Moment hierarchy for the spin-1/2 Heisenberg model on a bond-depleted body-centred cubic lattice, J = (1, 1, 1)

Spins 1/2 sit on an infinite body-centred cubic lattice with 1/6 of its bonds removed. Its 3D cell has three sites (A, B1, B2), and B1(−1,0,0) is B1 shifted by (−1,0,0) cells. Each cell's ten bonds form three symmetry classes:
class 1, J₁ = 1: A–B1, A–B1(−1,0,0), A–B2(0,1,0), A–B2(−1,1,0) (making one-dimensional strands)
class 2, J₂ = 1: A–B1(0,1,0), A–B1(−1,1,0), A–B2, A–B2(−1,0,0) (making one-dimensional strands)
class 3, J₃ = 1: B1–B2(0,0,1), B1–B2(−1,0,1) (making chains)
H = Σ J Sᵢ·Sⱼ counts each bond once, with ħ = 1. Bound the ground-state energy per site, e.

Bounds and proved ranges are rounded outwards (lower ends down, upper ends up), and a tiny safety margin can shift even round values. Gaps and percentages come from the printed numbers.

Let c₁, c₂, c₃ be the means of ⟨S·S⟩ over each class. Then e = (4/3)c₁ + (4/3)c₂ + (2/3)c₃. Squares give a first bound. Their four-spin terms cancel by S×S = iS, and an unbonded pair is given its extreme S·S.
Let S be A's spin, and L₁ the sum over B1, B1(−1,0,0), B2(0,1,0), B2(−1,1,0) and L₂ the sum over B1(0,1,0), B1(−1,1,0), B2, B2(−1,0,0). For U = −5S − 0.5 L₁ − 0.5 L₂ + iS×(L₁ + L₂) and V = 2.5 + S·(L₁ + L₂),
  0 ≤ U†·U + V² = 25 + 18S·L₁ + 18S·L₂ + L₁² + 2L₁·L₂ + L₂².
On average S·L₁ = 4c₁, S·L₂ = 4c₂, L₁² ≤ 6, L₁·L₂ ≤ 4 and L₂² ≤ 6, so 72c₁ + 72c₂ ≥ −45.
Let S be B1's spin, and L₁ the sum over A, A(1,0,0), L₂ the sum over A(0,−1,0), A(1,−1,0) and L₃ the sum over B2(0,0,1), B2(−1,0,1). For U = −3.4 S − 0.4 L₁ − 0.4 L₂ − 0.5 L₃ + iS×(0.8 L₁ + 0.8 L₂ + L₃) and V = 1.7 + S·(0.8 L₁ + 0.8 L₂ + L₃),
  0 ≤ U†·U + V² = 11.56 + 9.6 S·L₁ + 9.6 S·L₂ + 11.6 S·L₃ + 0.64 L₁² + 1.28 L₁·L₂ + 1.6 L₁·L₃ + 0.64 L₂² + 1.6 L₂·L₃ + L₃².
On average S·L₁ = 2c₁, S·L₂ = 2c₂, S·L₃ = 2c₃, L₁² ≤ 2, L₁·L₂ ≤ 1, L₁·L₃ ≤ 1, L₂² ≤ 2, L₂·L₃ ≤ 1 and L₃² ≤ 2, so 19.2 c₁ + 19.2 c₂ + 23.2 c₃ ≥ −20.6.
Multiplying by 0.01086 and 0.02874 and adding gives e ≥ −1.08075 + R, with the remainder R = −0.0004 c₁ − 0.0004 c₂ − 0.00011 c₃ (rounded away from zero). Since c₁ ≤ 1/4, c₂ ≤ 1/4 and c₃ ≤ 1/4, R ≥ −0.00023. So e ≥ −1.0810.

Any state bounds e from above. These repeat a unit along the given cell vectors, perhaps with commuting or disjoint gates on top, so that interval arithmetic can evaluate them on the infinite lattice.
optimized unit | repeated by | e ≤
six unentangled spins | (1,1,−2) (1,0,0) (0,1,0) | −0.8333
six spins with 20 commuting gates exp(−iθSᶻSᶻ), one a bond, in local axes | (1,1,−2) (1,0,0) (0,1,0) | −0.9651
one 6-site cluster | (1,1,−2) (1,0,0) (0,1,0) | −0.8704
one 6-site cluster joined by two 3-site gates | (1,1,−2) (1,0,0) (0,1,0) | −0.9000

The matrix ⟨P†Q⟩ over any list of operators is positive semidefinite in every state. A ground state averaged over symmetries keeps its energy, so entries can be equated under translations and 4 point operations, and many vanish or coincide by spin symmetries and time reversal. Optimizing over the remaining entries, or moments, is a semidefinite program, whose dual certificate is verified in interval arithmetic. Lists are centred on A and B1, with 1 included, and reach is the sum of an operator's sites' distances from the centre, in bonds. For example, with A, B1, B2 as sites 0 to 2, the matrix's real part, summed over components, includes
P \ Q | S₀ | S₁ | S₂ | iS₀×S₁ | iS₀×S₂
S₀ | 3/4 | c₁ | c₂ | −c₁ | −c₂
S₁ | c₁ | 3/4 | ⟨S₁·S₂⟩ | c₁ | 0
S₂ | c₂ | ⟨S₁·S₂⟩ | 3/4 | 0 | c₂
iS₀×S₁ | −c₁ | c₁ | 0 | 3/8 − (1/2)c₁ | (1/2)⟨S₁·S₂⟩
iS₀×S₂ | −c₂ | 0 | c₂ | (1/2)⟨S₁·S₂⟩ | 3/8 − (1/2)c₂

rung | operators added (how many at each centre) | moments | e ≥ | relative gap to −0.9651 | uncertified c₁, c₂, c₃ | seconds
1 | Sᵢ to reach 1 (9+7) | 19 | −2.5001 | 159% | −0.750, −0.750, −0.750 | <0.1
2 | Sᵢ to reach 2 (29+30) | 90 | −2.5001 | 159% | −0.750, −0.750, −0.750 | <0.1
3 | Sᵢ·Sⱼ on bonds to reach 1 (8+6) | 90 | −1.5718 | 63% | −0.465, −0.465, −0.496 | <0.1
4 | Sᵢ×Sⱼ on bonds to reach 1 (8+6) | 90 | −1.0822 | 12% | −0.319, −0.319, −0.349 | <0.1
5 | rank-2 SᵢSⱼ on bonds to reach 1 (8+6) | 90 | −1.0822 | 12% | −0.319, −0.319, −0.349 | <0.1
6 | products of spins two steps apart to reach 2 (144+114) | 987 | −1.0332 | 7.1% | −0.302, −0.302, −0.341 | 0.6
7 | three-spin products to reach 2 (112+60) | 987 | −1.0332 | 7.1% | −0.302, −0.302, −0.341 | 2
8 | Sᵢ to reach 3 (77+76); Sᵢ·Sⱼ on bonds to reach 3 (48+44); Sᵢ×Sⱼ on bonds to reach 3 (48+44) | 4459 | −1.0105 | 4.7% | −0.296, −0.296, −0.330 | 46
Rank 2 is the symmetric traceless part of the tensor product, and pairs two steps apart get all three products. Three-spin products live on connected triples, as Sᵢ(Sⱼ·Sₖ) and Sᵢ·(Sⱼ×Sₖ). The levels of an eight-arm star require 4c₁ + 4c₂ ≥ −2.5, but rungs 1, 2, 3, 4 and 5 have −6.000, −6.000, −3.720, −2.552 and −2.552. Rung 6 has −2.416.

Starting from rung 7's −1.0332, each group of operators is either dropped or extended by one shell, and the extensions' gains were used to choose rung 8:
operators | e ≥ if dropped | next reach (how many) | moments | e ≥ if extended
Sᵢ | −1.0332 | 3 (77+76) | 3196 | −1.0159
Sᵢ·Sⱼ on bonds | −1.0332 | 3 (48+44) | 1872 | −1.0332
Sᵢ×Sⱼ on bonds | −1.0332 | 3 (48+44) | 2685 | −1.0173
rank-2 SᵢSⱼ on bonds | −1.0332 | not run | – | –
products of spins two steps apart | −1.0680 | not run | – | –
three-spin products | −1.0332 | not run | – | –
Dropping products of spins two steps apart costs most, 0.0348 or 51% of that rung's gap. Of the extensions that were run, that of Sᵢ gains most, 0.0173 or 25% of that rung's gap. Adding Sᵢ·Sⱼ on bonds gained 0.9283 at first, but none of that is lost by dropping them now.

Rung 8 raises the −1.0810 worked out above to −1.0105, with a separate certificate that isn't printed. So −1.0105 ≤ e ≤ −0.9651, which is 0.1318 to 0.1772 below the unentangled state's −0.8333. Quantum Monte Carlo on 1152 sites at temperature 1/40 gives an uncertified −0.9830 ± 0.0002, 61% of the way from the lower bound to the upper. Minimizing and maximizing a mean under rung 7 and e ≤ −0.9651 bounds it too.
symmetry-averaged mean | rung 8, uncertified | best trial state | proved range
c₁ | −0.296 | −0.286 | −0.361 to −0.194
c₂ | −0.296 | −0.286 | −0.361 to −0.194
c₃ | −0.330 | −0.305 | −0.417 to −0.202
S·S on A–A(1,0,0) (2 steps) | 0.226 | not run | ≥ 0.056
S·S on A–A(0,1,0) (2 steps) | 0.226 | not run | ≥ 0.048
S·S on A–A(0,0,1) (3 steps) | −0.208 | not run | −0.439 to 0.158
S·S on A–B1(1,0,0) (3 steps) | −0.215 | not run | not run
S·S on A–B1(0,2,−1) (4 steps) | 0.226 | not run | not run

At other values of J₃, rung 7 and a state with commuting gates, its repeating unit and angles chosen afresh for each row, give these bounds, beside the rung's uncertified means:
J₃ | e ≥ | e ≤ | relative gap | c₁ | c₂ | c₃ | S·S on A–A(1,0,0)
0.25 | −0.8740 | −0.8256 | 5.9% | −0.31 | −0.31 | −0.29 | 0.23
0.5 | −0.9240 | −0.8688 | 6.4% | −0.31 | −0.31 | −0.31 | 0.23
0.75 | −0.9774 | −0.9155 | 6.8% | −0.30 | −0.30 | −0.33 | 0.23
1.25 | −1.0909 | −1.0171 | 7.3% | −0.30 | −0.30 | −0.35 | 0.23
1.5 | −1.1504 | −1.0711 | 7.4% | −0.30 | −0.30 | −0.36 | 0.23
2 | −1.2737 | −1.1838 | 7.6% | −0.29 | −0.29 | −0.38 | 0.24